A particle in a polyiamond of 41 triangles

·· ·· ·· ·· ▼A ▲B ▼C ·· ·· ··
·· ·· ▲D ·· ▲E ▼F ▲G ▼H ▲I ▼J
▼K ▲L ▼M ▲N ▼O ▲P ▼Q ▲R ▼S ▲T
▲U ▼V ▲W ▼X ▲Y ▼Z ▲a ▼b ▲c ▼d
·· ▲e ▼f ▲g ▼h ▲i ▼j ▲k ▼l ▲m
·· ·· ·· ▼n ·· ▼o ·· ·· ·· ··

These equilateral triangles of side 1 are joined along their common edges. Bound the lowest eigenvalue λ₁ of the continuum −∇² with hard walls. Where is the particle?

Bounds are rounded outwards (lower ones down, upper ones up), and the tabulated levels μ are rounded down. Gaps come from the printed bounds.

The area is 41√3/4, so Faber–Krahn gives λ₁ ≥ 1.023. Along the three lattice directions, chord lengths ℓ are at most (5, 5, 5) in Q, R and b; (5, 5, 4) in N, O, P, W, X, Y, Z, a, f, g, h, i and j; (5, 5, 3) in F, G, S, c and l. Each chord costs at least π²/ℓ², |∇ψ|² is 2/3 of the three squared derivatives' sum, and no triangle, listed or not, has a smaller Σ1/ℓ² than the first, so λ₁ ≥ (2π²/3)(1/25 + 1/25 + 1/25) ≥ 0.7895.

Crouzeix–Raviart functions are linear on each triangle and match only at edge midpoints. Their lowest level μ obeys μu = 16u − 4s, where s sums u over the other edges of an edge's two triangles. By Collatz–Wielandt, the largest s/u for any positive u on the 49 inner edges bounds μ from below:

edge | u | s | s/u ≤
AB | 10 | 10 + 27 = 37 | 3.700
BC | 10 | 10 + 27 = 37 | 3.700
BF | 27 | 10 + 10 + 33 + 44 = 97 | 3.593
DM | 26 | 38 + 58 = 96 | 3.693
EF | 33 | 27 + 51 + 44 = 122 | 3.697
EO | 51 | 33 + 73 + 84 = 190 | 3.726
FG | 44 | 27 + 33 + 36 + 66 = 162 | 3.682
GH | 36 | 44 + 66 + 24 = 134 | 3.723
GQ | 66 | 44 + 36 + 88 + 78 = 246 | 3.728
HI | 24 | 36 + 16 + 35 = 87 | 3.625
IJ | 16 | 24 + 35 = 59 | 3.688
IS | 35 | 24 + 16 + 59 + 30 = 129 | 3.686
KL | 20 | 38 + 36 = 74 | 3.700
LM | 38 | 26 + 20 + 36 + 58 = 140 | 3.685
LV | 36 | 20 + 38 + 24 + 50 = 132 | 3.667
MN | 58 | 26 + 38 + 73 + 79 = 216 | 3.725
NO | 73 | 51 + 58 + 79 + 84 = 272 | 3.727
NX | 79 | 58 + 73 + 73 + 90 = 294 | 3.722
OP | 84 | 51 + 73 + 88 + 99 = 311 | 3.703
PQ | 88 | 66 + 84 + 99 + 78 = 327 | 3.716
PZ | 99 | 84 + 88 + 99 + 96 = 367 | 3.708
QR | 78 | 66 + 88 + 59 + 76 = 289 | 3.706
RS | 59 | 35 + 78 + 76 + 30 = 219 | 3.712
Rb | 76 | 78 + 59 + 83 + 61 = 281 | 3.698
ST | 30 | 35 + 59 + 17 = 111 | 3.700
Td | 17 | 30 + 31 = 61 | 3.589
UV | 24 | 36 + 50 = 86 | 3.584
VW | 50 | 36 + 24 + 73 + 53 = 186 | 3.720
WX | 73 | 79 + 50 + 53 + 90 = 272 | 3.727
Wf | 53 | 50 + 73 + 27 + 46 = 196 | 3.699
XY | 90 | 79 + 73 + 99 + 84 = 335 | 3.723
YZ | 99 | 99 + 90 + 84 + 96 = 369 | 3.728
Yh | 84 | 90 + 99 + 60 + 64 = 313 | 3.727
Za | 96 | 99 + 99 + 83 + 76 = 357 | 3.719
ab | 83 | 76 + 96 + 76 + 61 = 309 | 3.723
aj | 76 | 96 + 83 + 59 + 44 = 282 | 3.711
bc | 61 | 76 + 83 + 31 + 37 = 227 | 3.722
cd | 31 | 17 + 61 + 37 = 115 | 3.710
cl | 37 | 61 + 31 + 27 + 18 = 137 | 3.703
ef | 27 | 53 + 46 = 99 | 3.667
fg | 46 | 53 + 27 + 60 + 29 = 169 | 3.674
gh | 60 | 84 + 46 + 29 + 64 = 223 | 3.717
gn | 29 | 46 + 60 = 106 | 3.656
hi | 64 | 84 + 60 + 59 + 33 = 236 | 3.688
ij | 59 | 76 + 64 + 33 + 44 = 217 | 3.678
io | 33 | 64 + 59 = 123 | 3.728
jk | 44 | 76 + 59 + 27 = 162 | 3.682
kl | 27 | 37 + 44 + 18 = 99 | 3.667
lm | 18 | 37 + 27 = 64 | 3.556

So μ ≥ 16 − 4×41/11 = 12/11, from GQ, YZ and io. Liu's bound 1/λ₁ ≤ 1/μ + (0.1893h)² allows for what such functions miss on triangles of side h. With h = 1 it gives λ₁ ≥ 1.049. From above, take a continuous piecewise linear ψ with these values on the lattice with h = 1/2, where dots lie on the wall:

                 ·   ·   ·   ·   ·
                   ·   1   1   ·
             ·       ·   2   ·   ·   ·   ·   ·
           ·   ·   ·   5   7   6   4   2   ·
 ·   ·   ·   2   ·   7  11  12  10   6   ·
   ·   1   4   6  10  14  16  15  11   6   ·
     ·   4   7  12  16  18  18  15  10   4   ·
   ·   2   5  10  14  17  18  16  12   6   ·
 ·   ·   ·   6  10  13  14  13  11   6   ·
       ·   2   5   7   8   8   7   5   2   ·
     ·   ·   ·   2   ·   3   ·   ·   ·   ·   ·
               ·   ·   ·   ·
                 ·       ·

With Σψ² = 5529 and Σψψ′ = 15096 over neighbouring pairs, λ₁ ≤ 32(16587 − 15096)/(16587 + 15096) ≤ 1.506. On finer meshes, the same two methods give:

h | edges | μ | lower | upper | gap/upper | time
1/2 | 221 | 1.299 | 1.284 | 1.494 | 14% | 10 ms
1/4 | 934 | 1.3513 | 1.347 | 1.425 | 5.5% | 20 ms
1/8 | 3836 | 1.3717 | 1.370 | 1.401 | 2.2% | 60 ms
1/16 | 15544 | 1.3798 | 1.379 | 1.392 | 0.93% | 0.7 s (also bounding λ₂ to λ₅)

Given λ₂ ≥ 2.85 from the last mesh, Lehmann–Goerisch with 4165 quartic functions narrows this to 1.385563 ≤ λ₁ ≤ 1.385616.

From the largest down, the probabilities in the best trial state, and in brackets those of the Crouzeix–Raviart eigenvector at h = 1 (both uncertified), are Z 10.7% (9.4%), P 9.3% (7.9%), a 8.4% (7.0%), Y 8.0% (8.2%), Q 7.2% (5.8%), b 6.7% (5.1%), R 6.4% (4.8%), X 5.6% (6.5%), O 4.6% (4.9%), N 3.8% (4.9%), h 3.8% (4.7%), j 3.6% (3.5%) and the other 29 together 21.9% (27.3%).